Sharing out the kinetic energy in LiHeH₄⁸⁺ as a piece of the diamond lattice

Nuclei 1–6, of charges 1, 3, 1, 1, 1, 2, are fixed at (0,2,2), (1,1,1), (2,0,2), (2,2,0), (3,3,1) and (4,4,0), in units of 0.5/√3. An electron in ℝ³, at distances r₁, …, r₆ from them, has H = −½Δ − 1/r₁ − 3/r₂ − 1/r₃ − 1/r₄ − 1/r₅ − 2/r₆ in atomic units. How well do fragments of fewer than 6 nuclei bound its ground energy E from below?

Bounds are rounded outwards (lower ones down, upper ones up). Gaps, and the percentages of them closed, come from the printed bounds.

The point group Cs makes the sites within {1,3} equivalent. The distances are
site | to 1 | to 2 | to 3 | to 4 | to 5 | to 6
1 | 0 | 0.5 | 0.816 | 0.816 | 0.957 | 1.41
2 | 0.5 | 0 | 0.5 | 0.5 | 0.816 | 1.26
4 | 0.816 | 0.5 | 0.816 | 0 | 0.5 | 0.816
5 | 0.957 | 0.816 | 0.957 | 0.5 | 0 | 0.5
6 | 1.41 | 1.26 | 1.41 | 0.816 | 0.5 | 0

If H is an average of Hamiltonians with charges on fewer sites, E is at least the average of their ground energies, since H's ground state is a trial state for each of these fragments. If each fragment's weight is shared among its images under Cs, it's enough to match the total charges 2 on {1,3}, 3 on {2}, 1 on {4}, 1 on {5} and 2 on {6}. Single atoms do best with charge 9 each and the weights 2/9, 1/3, 1/9, 1/9 and 2/9, which gives E ≥ −40.5. For more sites, a search with linear programs picks weights, and charges in steps of 0.5. Beyond pairs it skips some sets of sites, favouring the most spread out. Pairs are certified in spheroidal coordinates, larger fragments by Birman–Schwinger.

With nearest-neighbour pairs:
−½Δ − 5/r₁ − 5/r₂ (sites 0.5 apart) ≥ −24.85, weight 2/5
−½Δ − 5/r₂ − 5/r₄ (sites 0.5 apart) ≥ −24.85, weight 1/5
−½Δ − 2.5/r₅ − 5/r₆ (sites 0.5 apart) ≥ −17.74, weight 2/5
The charges add up: (2/5)(5) = 2 on {1,3}; (2/5)(5) + (1/5)(5) = 3 on {2}; (1/5)(5) = 1 on {4}; (2/5)(2.5) = 1 on {5}; (2/5)(5) = 2 on {6}. So E ≥ −(2/5)(24.85) − (1/5)(24.85) − (2/5)(17.74) ≥ −22.01.

With all pairs:
−½Δ − 4.5/r₁ − 4.5/r₃ (sites 0.816 apart) ≥ −16.76, weight 1/9
−½Δ − 4.5/r₁ − 4.5/r₄ (sites 0.816 apart) ≥ −16.76, weight 2/9
−½Δ − 4.5/r₂ − 4.5/r₅ (sites 0.816 apart) ≥ −16.76, weight 2/9
−½Δ − 4.5/r₂ − 4.5/r₆ (sites 1.26 apart) ≥ −14.02, weight 4/9
The charges add up: (1/9)(9) + (2/9)(4.5) = 2 on {1,3}; (2/9)(4.5) + (4/9)(4.5) = 3 on {2}; (2/9)(4.5) = 1 on {4}; (2/9)(4.5) = 1 on {5}; (4/9)(4.5) = 2 on {6}. So E ≥ −(1/9)(16.76) − (2/9)(16.76) − (2/9)(16.76) − (4/9)(14.02) ≥ −15.55.

With triples:
−½Δ − 1.5/r₁ − 3.5/r₂ − 3.5/r₆ (sites 0.5, 1.41, 1.26 apart) ≥ −11.97, weight 62/423
−½Δ − 2/r₁ − 3/r₂ − 3.5/r₆ ≥ −11.43, weight 44/423
−½Δ − 2/r₁ − 3.5/r₂ − 4/r₆ ≥ −13.51, weight 49/423
−½Δ − 3.5/r₁ − 3.5/r₃ − 3.5/r₄ (sites 0.816, 0.816, 0.816 apart) ≥ −16.76, weight 9/47
−½Δ − 3.5/r₂ − 1.5/r₄ − 3/r₆ (sites 0.5, 1.26, 0.816 apart) ≥ −11.83, weight 31/141
−½Δ − 4.5/r₂ − 4.5/r₅ (sites 0.816 apart) ≥ −16.76, weight 2/9
The charges add up: (62/423)(1.5) + (44/423)(2) + (49/423)(2) + (9/47)(7) = 2 on {1,3}; (62/423)(3.5) + (44/423)(3) + (49/423)(3.5) + (31/141)(3.5) + (2/9)(4.5) = 3 on {2}; (9/47)(3.5) + (31/141)(1.5) = 1 on {4}; (2/9)(4.5) = 1 on {5}; (62/423)(3.5) + (44/423)(3.5) + (49/423)(4) + (31/141)(3) = 2 on {6}. So E ≥ −(62/423)(11.97) − (44/423)(11.43) − (49/423)(13.51) − (9/47)(16.76) − (31/141)(11.83) − (2/9)(16.76) ≥ −14.05.

With quadruples:
−½Δ − 2/r₁ − 3/r₂ − 2/r₃ − 4/r₆ (sites 0.5, 0.816, 1.41, 0.5, 1.26, 1.41 apart) ≥ −15.49, weight 1/10
−½Δ − 2/r₁ − 3/r₂ − 2/r₄ − 2.5/r₆ (sites 0.5, 0.816, 1.41, 0.5, 1.26, 0.816 apart) ≥ −14.52, weight 1/5
−½Δ − 2/r₁ − 3/r₂ − 2/r₄ − 3/r₆ ≥ −14.99, weight 3/10
−½Δ − 1.5/r₁ − 3/r₂ − 2.5/r₅ − 0.5/r₆ (sites 0.5, 0.957, 1.41, 0.816, 1.26, 0.5 apart) ≥ −11.19, weight 2/5
The charges add up: (1/10)(4) + (1/5)(2) + (3/10)(2) + (2/5)(1.5) = 2 on {1,3}; (1/10)(3) + (1/5)(3) + (3/10)(3) + (2/5)(3) = 3 on {2}; (1/5)(2) + (3/10)(2) = 1 on {4}; (2/5)(2.5) = 1 on {5}; (1/10)(4) + (1/5)(2.5) + (3/10)(3) + (2/5)(0.5) = 2 on {6}. So E ≥ −(1/10)(15.49) − (1/5)(14.52) − (3/10)(14.99) − (2/5)(11.19) ≥ −13.43.

All 6 nuclei together, with 10 Sturmian shells each, give −13.099 ≤ E ≤ −13.049 in 2.0 s. Gaps are measured from −13.049.
fragments | site sets tried | lower | gap/(−E) | previous gap closed | added time
atoms | 5 | −40.5 | 210% | – | –
nearest-neighbour pairs | 4 | −22.01 | 69% | 67% | 0.5 s
all pairs | 11 | −15.55 | 19% | 72% | 0.4 s
triples | 8 | −14.05 | 7.7% | 60% | 10 s
quadruples | 6 | −13.43 | 2.9% | 62% | 37 s

By weight, the chosen pairs are 1.01 apart, against 0.838 over all 15 pairs. Searching again without one pair and its equivalents takes −15.55 to −17.40 for {2,6}, −16.25 for {1,4}, −16.22 for {2,5} and −15.90 for {1,3}. The pair bound lets each fragment choose its own state, with these uncertified moments:
state | ⟨−½Δ⟩ | ⟨1/r⟩ at 1,3 | ⟨1/r⟩ at 2 | ⟨1/r⟩ at 4 | ⟨1/r⟩ at 5 | ⟨1/r⟩ at 6
{1,3}, charges 4.5, 4.5 | 8.99 | 2.86 | – | – | – | –
{1,4}, charges 4.5, 4.5 | 8.99 | 2.86 | – | 2.86 | – | –
{2,5}, charges 4.5, 4.5 | 8.99 | – | 2.86 | – | 2.86 | –
{2,6}, charges 4.5, 4.5 | 9.16 | – | 2.57 | – | – | 2.57
all 6 | 5.6 | 1.82 | 3.21 | 2.10 | 1.46 | 0.918
On average they pay 9.07 of kinetic energy for 24.6 of attraction, where the real state pays 5.6 for 18.6.